Bazley's bounds for two particles on a sphere, with dipolar repulsion

Two spin-½ fermions on the surface of a sphere in ℝ³ have H = −½(∇₁² + ∇₂²) + V, with V = 30/r³ along the chord r, for unit radius. E is the lowest level of symmetry ¹Fᵉ, whose states are functions of r times (ζ₁z₂ − ζ₂z₁)(ζ₁² − ζ₂²), with ζ = x + iy.

Bounds are rounded outwards (lower ones down, upper ones up). Gaps come from the printed numbers.

Write the state as f(r) times the free state with orbital momenta 1 and 3. On f, H = 7 + K + V, and means ⟨…⟩ have the weight r⁵(4 − r²)² on [0, 2]. Here Krᵏ = ¼k(k + 10) rᵏ − k(k + 4) rᵏ⁻², so Kr² = −12 + 6r² and Kr⁴ = −32r² + 14r⁴. ⟨Krᵏ⟩ = 0 and ⟨r⟩ = 320/231 give ⟨r⁻³⟩ = 4/7, ⟨r⁻¹⟩ = 16/21, ⟨r²⟩ = 2, ⟨r³⟩ = 1280/429, ⟨r⁴⟩ = 32/7, ⟨r⁵⟩ = 1024/143, ⟨r⁶⟩ = 80/7, ⟨r⁷⟩ = 4096/221, ⟨r⁸⟩ = 640/21, ⟨r⁹⟩ = 16384/323 and ⟨r¹¹⟩ = 327680/2261.

K has eigenfunctions f₀ = 1, f₁ = 1 − (1/2)r² and f₂ = 1 − (7/6)r² + (7/24)r⁴, at 0, 6 and 14, and ⟨f₁²⟩ = ⟨1 − r² + (1/4)r⁴⟩ = 1 − 2 + 8/7 = 1/7 and ⟨f₂²⟩ = ⟨1 − (7/3)r² + (35/18)r⁴ − (49/72)r⁶ + (49/576)r⁸⟩ = 1 − 14/3 + 80/9 − 70/9 + 70/27 = 1/27. If P projects on the first n, Schwarz's inequality gives Bazley's V ≥ P(PV⁻¹P)⁻¹P. K plus this smaller operator is an n × n matrix with all other levels untouched, so its levels are lower bounds. V⁻¹ = r³/30 needs
⟨f₀|r³|f₀⟩ = ⟨r³⟩ = 1280/429
⟨f₀|r³|f₁⟩ = ⟨r³ − (1/2)r⁵⟩ = 1280/429 − 512/143 = −256/429
⟨f₁|r³|f₁⟩ = ⟨r³ − r⁵ + (1/4)r⁷⟩ = 1280/429 − 1024/143 + 1024/221 = 256/561
⟨f₀|r³|f₂⟩ = ⟨r³ − (7/6)r⁵ + (7/24)r⁷⟩ = 1280/429 − 3584/429 + 3584/663 = 256/7293
⟨f₁|r³|f₂⟩ = ⟨r³ − (5/3)r⁵ + (7/8)r⁷ − (7/48)r⁹⟩ = 1280/429 − 5120/429 + 3584/221 − 7168/969 = −18176/138567
⟨f₂|r³|f₂⟩ = ⟨r³ − (7/3)r⁵ + (35/18)r⁷ − (49/72)r⁹ + (49/576)r¹¹⟩ = 1280/429 − 7168/429 + 71680/1989 − 100352/2907 + 35840/2907 = 50432/415701.
Normalized, V⁻¹ ≈ [[0.09946, −0.05263, 0.006080], [−0.05263, 0.1065, −0.06011], [0.006080, −0.06011, 0.1092]], which is inverted before rounding.
n = 1 gives the level 30/(1280/429) ≈ 10.055, but f₁ stays at 6, so only E − 7 ≥ 6.
For n = 2, inverting and adding K gives [[13.616, 6.730], [6.730, 18.718]], with lowest eigenvalue 16.167 − √(2.551² + 6.730²) ≈ 8.970 < 14, so E − 7 ≥ 8.969.
For n = 3, inverting and adding K gives [[15.146, 10.171, 4.756], [10.171, 26.457, 10.696], [4.756, 10.696, 28.782]], with lowest eigenvalue 9.039 < 24, so E − 7 ≥ 9.038.

From above, ⟨1/r³ − (1/2)/r⟩ = 4/7 − 8/21 = 4/21 and ⟨1/r³ − 1/r + (1/4)r⟩ = 4/7 − 16/21 + 80/231 = 12/77 give the Ritz matrix [[17.1429, 15.1186], [15.1186, 38.7273]], with lowest eigenvalue 27.9351 − √(10.7922² + 15.1186²) ≈ 9.360. Here are the bounds on E − 7, with gaps relative to V's shift of this level, about 9.04.
n | lower | upper | gap
1 | 6.000 | 17.143 | 123%
2 | 8.969 | 9.360 | 4.3%
4 | 9.04121 | 9.04143 | 0.0024%
8 | 9.0413448 | 9.0413473 | 2.8×10⁻⁵%
16 | 9.04134576763 | 9.04134576777 | 1.5×10⁻⁹%
Altogether 16.04134576763 ≤ E ≤ 16.04134576777.